Stability against breakup of charges (+3, +3, −2, −2) of masses (2, 2, 1.5, 1)

Four point charges move in continuous three-dimensional space, with H = Σ pᵢ²/2mᵢ + Σᵢ<ⱼ qᵢqⱼ/rᵢⱼ and ħ = 1. Particles 1 to 4 have charges +3, +3, −2, −2 and masses 2, 2, 1.5, 1. E is the bottom of the spectrum, at zero total momentum, with identical particles symmetric in space. Labels such as 13 name groups of particles. Is there a bound state, and by how much?

All bounds are rounded outwards (lower ones down, upper ones up). Percentages come from the printed numbers and, except the first trial function's, are rounded down.

By the HVZ theorem the continuum starts at the lowest breakup into two fragments. A trial energy proves binding only against lower bounds on those. A fragment with no attraction counts as 0, and a pair with attraction −g/r and ν = 1/mᵢ + 1/mⱼ has −g²/(2ν). Triples are bounded below by a verified local energy (Barta) or by their pairs. Upper bounds come from Gaussians or from their own breakups. Rounded outwards:
13, 23: g = 6, ν = 7/6, energy [−15.4286, −15.4285]
14, 24: g = 6, ν = 1.5, energy −12
123: [−15.4506, −15.4285], not shown to be below its pair 13
124: [−12.0172, −12.0000], not shown to be below its pair 14
134, 234: [−18.1453, −18.0999], at least 17% below its pair 13

The breakups, up to symmetry, are:
fragments | their charges | energy
13 + 24 | +1, +1 | [−27.4286, −27.4285]
134 + 2 | −1, +3 | [−18.1453, −18.0999]
123 + 4 | +4, −2 | [−15.4506, −15.4285]
124 + 3 | +4, −2 | [−12.0172, −12.0000]
12 + 34 | +6, −4 | 0
The lowest is 13 + 24.

A first trial function is exp(−Σ aᵢⱼrᵢⱼ²), with a₁₃ = a₂₃ = 2.6, a₁₄ = a₂₄ = 1.8 and the rest zero. Its kinetic energy is (3/2)Σaν ≈ (3/2)(2 × 2.6 × 7/6 + 2 × 1.8 × 1.5) ≈ 17.20. Each ⟨1/r⟩ is √(8/(πΩ)), where Ω is the pair's resistance in a network of conductances aᵢⱼ: Ω₁₂ = 0.4545, Ω₁₃ = Ω₂₃ = 0.3059, Ω₁₄ = Ω₂₄ = 0.3914, Ω₃₄ = 0.4701. The potential energy is 9 × 2.367 − 12 × 2.885 − 12 × 2.551 + 4 × 2.327 ≈ −34.62. The total, about −17.42, is 36% short of −27.4286.

Sums of such Gaussians, symmetrized and with every aᵢⱼ locally optimized as a random search adds terms, under a growing cap on their widths, give in ball arithmetic the upper bounds U. Margins are relative, and rounded down.
Gaussians | U | margin below −27.4286 | seconds
1 | −22.91 | −16.5% | 0.1
3 | −26.25 | −4.30% | 0.3
8 | −27.11 | −1.17% | 1
20 | −27.2797 | −0.543% | 2.2
60 | −27.3448 | −0.306% | 4.7
200 | −27.4007 | −0.102% | 21

The best U stays 0.028 above the fragments' upper bound, with ⟨r₃₄⟩ = 42 in the last trial state. So no binding is found, though these bounds don't exclude it. A separate splitting of H into triples gives E ≥ −29.933, so the binding energy is at most 2.51.